Sharing out the kinetic energy in H₈⁷⁺ as a piece of the diamond lattice

Nuclei 1–8, each of charge 1, are fixed at (0,1,4), (1,0,1), (1,2,3), (2,1,2), (3,2,1), (4,1,0), (4,3,2) and (5,4,1), in units of 0.6/√3. An electron in ℝ³, at distances r₁, …, r₈ from them, has H = −½Δ − 1/r₁ − … − 1/r₈ in atomic units. How well do fragments of fewer than 8 nuclei bound its ground energy E from below?

Bounds are rounded outwards (lower ones down, upper ones up). Gaps, and the percentages of them closed, come from the printed bounds.

The point group C₂ makes the sites within {1,8}, {2,6}, {3,7} and {4,5} equivalent. The distances are
site | to 1 | to 2 | to 3 | to 4 | to 5 | to 6 | to 7 | to 8
1 | 0 | 1.15 | 0.6 | 0.980 | 1.51 | 1.96 | 1.70 | 2.27
2 | 1.15 | 0 | 0.980 | 0.6 | 0.980 | 1.15 | 1.51 | 1.96
3 | 0.6 | 0.980 | 0 | 0.6 | 0.980 | 1.51 | 1.15 | 1.70
4 | 0.980 | 0.6 | 0.6 | 0 | 0.6 | 0.980 | 0.980 | 1.51

If H is an average of Hamiltonians with charges on fewer sites, E is at least the average of their ground energies, since H's ground state is a trial state for each of these fragments. If each fragment's weight is shared among its images under C₂, it's enough to match the total charges 2 on {1,8}, 2 on {2,6}, 2 on {3,7} and 2 on {4,5}. Single atoms do best with charge 8 each and the weights 1/4, 1/4, 1/4 and 1/4, which gives E ≥ −32. For more sites, a search with linear programs picks weights, and charges in steps of 0.5. Beyond pairs it skips some sets of sites, favouring the most spread out. Pairs are certified in spheroidal coordinates, larger fragments by Birman–Schwinger.

With nearest-neighbour pairs:
−½Δ − 4/r₁ − 4/r₃ (sites 0.6 apart) ≥ −16.22, weight 1/2
−½Δ − 4/r₂ − 4/r₄ (sites 0.6 apart) ≥ −16.22, weight 1/2
The charges add up: (1/2)(4) = 2 on {1,8}; (1/2)(4) = 2 on {2,6}; (1/2)(4) = 2 on {3,7}; (1/2)(4) = 2 on {4,5}. So E ≥ −(1/2)(16.22) − (1/2)(16.22) ≥ −16.22.

With all pairs:
−½Δ − 4/r₁ − 4/r₅ (sites 1.51 apart) ≥ −10.84, weight 1/2
−½Δ − 4/r₂ − 4/r₇ (sites 1.51 apart) ≥ −10.84, weight 1/2
The charges add up: (1/2)(4) = 2 on {1,8}; (1/2)(4) = 2 on {2,6}; (1/2)(4) = 2 on {3,7}; (1/2)(4) = 2 on {4,5}. So E ≥ −(1/2)(10.84) − (1/2)(10.84) ≥ −10.84.

With triples:
−½Δ − 3/r₁ − 2/r₂ − 3/r₅ (sites 1.15, 1.51, 0.980 apart) ≥ −9.10, weight 5/11
−½Δ − 3/r₁ − 2.5/r₂ − 3/r₅ ≥ −9.87, weight 4/55
−½Δ − 3/r₁ − 2/r₄ − 2.5/r₅ (sites 0.980, 1.51, 0.6 apart) ≥ −9.34, weight 4/55
−½Δ − 2.5/r₁ − 2.5/r₄ − 3/r₈ (sites 0.980, 2.27, 1.51 apart) ≥ −8.05, weight 2/55
−½Δ − 2.5/r₂ − 2.5/r₃ − 3/r₇ (sites 0.980, 1.51, 1.15 apart) ≥ −9.11, weight 4/11
The charges add up: (5/11)(3) + (4/55)(3) + (4/55)(3) + (2/55)(5.5) = 2 on {1,8}; (5/11)(2) + (4/55)(2.5) + (4/11)(2.5) = 2 on {2,6}; (4/11)(5.5) = 2 on {3,7}; (5/11)(3) + (4/55)(3) + (4/55)(4.5) + (2/55)(2.5) = 2 on {4,5}. So E ≥ −(5/11)(9.10) − (4/55)(9.87) − (4/55)(9.34) − (2/55)(8.05) − (4/11)(9.11) ≥ −9.14.

With quadruples:
−½Δ − 2/r₁ − 2/r₄ − 2/r₆ − 2/r₇ (sites 0.980, 1.96, 1.70, 0.980, 0.980, 0.980 apart) ≥ −8.45, weight 1
Its images average to H, so E ≥ −8.45.

All 8 nuclei together, with 9 Sturmian shells each, give −8.1713 ≤ E ≤ −8.1619 in 1.5 s. Gaps are measured from −8.1619.
fragments | site sets tried | lower | gap/(−E) | previous gap closed | added time
atoms | 4 | −32 | 292% | – | –
nearest-neighbour pairs | 4 | −16.22 | 99% | 66% | 70 ms
all pairs | 16 | −10.84 | 33% | 67% | 0.4 s
triples | 16 | −9.14 | 12% | 63% | 26 s
quadruples | 13 | −8.45 | 3.5% | 71% | 33 s

By weight, the chosen pairs are 1.51 apart, against 1.15 over all 28 pairs. Searching again without one pair and its equivalents takes −10.84 to −11.48 for {1,5} and −11.42 for {2,7}. The pair bound lets each fragment choose its own state, with these uncertified moments:
state | ⟨−½Δ⟩ | ⟨1/r⟩ at 1,8 | ⟨1/r⟩ at 2,6 | ⟨1/r⟩ at 3,7 | ⟨1/r⟩ at 4,5
{1,5}, charges 4, 4 | 7.35 | 2.27 | – | – | 2.27
{2,7}, charges 4, 4 | 7.35 | – | 2.27 | 2.27 | –
all 8 | 2.3 | 0.870 | 1.21 | 1.34 | 1.83
On average they pay 7.35 of kinetic energy for 18.2 of attraction, where the real state pays 2.3 for 10.5.

The nuclei repel by at least 28.60, so the −16.22 from nearest-neighbour pairs, unlike the atoms' bound, puts this geometry above −0.5, the energy of hydrogen and 7 distant bare nuclei.